Sum-rule bounds on the π polarizability of BH₂CHCHCHCH₂

C₄H₇B is the planar all-trans zigzag BH₂–CH–CH–CH–CH₂, numbered 1 to 5 in that order. Its chain bonds lie in the yz plane at ±30° to +y, with the even atoms towards +z, and all its angles are 120°. It has B1–C2 = 1.54, C2–C3 = 1.37, C3–C4 = 1.46, C4–C5 = 1.35, B–H = 1.19 and C–H = 1.09 Å. Ĥ is the Coulomb Hamiltonian of 4 π electrons (32 more are frozen) in 5 orbitals: π₁² π₂² of Hartree–Fock (RHF) in cc-pVDZ, and the 3 virtual π combinations closest to the STO-3G space. Its rounded integrals define a finite-basis problem, not the continuum one. Energies are in Eh, with totals counted from E(RHF) = −180.192 Eh. The Fock levels are π₁ −0.448 (34% on C4), π₂ −0.329 (35% on C2), π₃ 0.142 (38% on B1), π₄ 0.291 (37% on B1) and π₅ 0.399. Percentages are uncertified weights of orbitals on atoms and, below, of vectors in excitations i → a of the RHF determinant (only the largest are listed).

ψ is the lowest of 50 ¹A′ states (in Cs). An excited state n, at ω above it, has strength s = |⟨n|Y|ψ⟩|², where Y sums the electrons' coordinates. Bound α_yy = 2Σs/ω, and likewise α_zz, in atomic units, from the sums m_k = Σsωᵏ, which are expectation values in ψ, and a sharp floor under ω. Bounds are rounded outwards. Widths are taken from the printed bounds; other table entries, intermediate steps and diagnostics use unrounded values.

Y takes ψ into 49 excited ¹A′ states, as 89% π₂ → π₃. The lowest (74% π₂ → π₃) has ω ≥ Δ = 0.308. Both ψ and Δ come from an untimed diagonalization, and are then verified. The sums are m₀ = 5.64369, m₁ = 1.90415, m₂ = 0.671738 and m₃ = 0.254223. Putting every ω at Δ gives Unsöld's α_yy ≤ 2m₀/Δ = 11.287/0.308 ≈ 36.7. The mean is a₁ = m₁/m₀ = 0.33739, so by convexity α_yy ≥ 11.287/0.33739 ≈ 33.4. With the variance b₁² = m₂/m₀ − a₁² ≈ 0.00519, the worst case is a 2×2 matrix with elements a₁, b₁ and a* that has one level at Δ. That needs a* = 0.308 + 0.00519/(0.33739 − 0.308) ≈ 0.4846, so α_yy ≤ 11.287/(0.33739 − 0.00519/0.4846) ≈ 34.6. From m₃ the true element is a₂ ≈ 0.6043, and 11.287/(0.33739 − 0.00519/0.6043) ≈ 34.32 is a lower bound again. In general the sums through m_2k fix k Lanczos steps, and α_yy = 2m₀/(a₁ − b₁²/(a₂ − b₂²/…)). As the derivatives of 1/ω alternate in sign, this is too low when cut off after a_k (Gauss), and too high when closed by the a* that puts a pole at Δ (Radau):
k | a_k | b_k | a* | α_yy ≥ | ≤ | width/middle
1 | 0.3374 | 0.07204 | 0.4846 | 33.4 | 34.6 | 3.5%
2 | 0.6043 | 0.2416 | 0.7952 | 34.32 | 34.46 | 0.41%
3 | 1.012 | 0.2817 | 0.6735 | 34.423 | 34.438 | 0.044%
4 | 1.087 | 0.3918 | 0.6788 | 34.4313 | 34.4338 | 0.0073%

The 4 steps take 0.1 ms. At k = 2, Gauss puts the rounded strengths 5.305 at 0.319 and 0.339 at 0.623, and Radau 4.674 at 0.308, 0.945 at 0.467 and 0.024 at 0.962. The uncertified spectrum's main lines are 3.85 at 0.309 (74% π₂ → π₃), 0.918 at 0.316 (30% π₁ → π₃) and 0.465 at 0.432 (48% π₂ → π₄). Radau's pole at Δ gives 88% of its bound, and the real level 72% of α_yy. The upper side has 16% of the unrounded slack. The oscillator strengths sum to 2m₁ = 3.81, against 4 active electrons.

Z takes ψ into 49 excited ¹A′ states, as 50% π₁ → π₅, 26% π₂ → π₄ and 7.6% π₂ → π₃. The lowest (74% π₂ → π₃) has ω ≥ Δ = 0.308. Here m₀ = 1.214, so α_zz ≤ 2.427/0.308 < 7.89, and then:
k | a_k | b_k | a* | α_zz ≥ | ≤ | width/middle
1 | 0.5373 | 0.1046 | 0.3557 | 4.51 | 4.80 | 6.2%
2 | 0.5915 | 0.2011 | 0.4794 | 4.678 | 4.707 | 0.62%
3 | 0.9006 | 0.3960 | 0.6803 | 4.6921 | 4.6974 | 0.11%

By each table's last row, the difference α_yy − α_zz lies in [29.7339, 29.7417], and its sign is settled at k = 1. At a frequency ν < 0.308, 2/ω becomes 1/(ω − ν) + 1/(ω + ν). At k = 4, the ν² coefficient of α_yy lies in [336.68, 337.06], and α_yy(ν) in:
ν | k = 1 | k = 2 | k = 4
0.092 | [36.1, 37.8] | [37.36, 37.60] | [37.5479, 37.5550]
0.18 | [46.7, 51.3] | [49.92, 50.91] | [50.693, 50.756]
0.28 | [107, 186] | [145, 182] | [170.2, 177.8]

Changing C3–C4 from 1.46 Å, with new orbitals:
C3–C4 | Δ | m₀ | a₁ | b₁ | α_yy at k = 1 | at k = 4
1.30 Å | 0.293 | 6.343 | 0.3161 | 0.0661 | [40.1, 41.4] | [41.1578, 41.1610]
1.60 Å | 0.319 | 5.136 | 0.3564 | 0.0761 | [28.8, 29.9] | [29.7402, 29.7422]
1.80 Å | 0.333 | 4.627 | 0.3786 | 0.0785 | [24.44, 25.33] | [25.2566, 25.2577]

So α_yy falls at each step from 1.30 Å to 1.80 Å.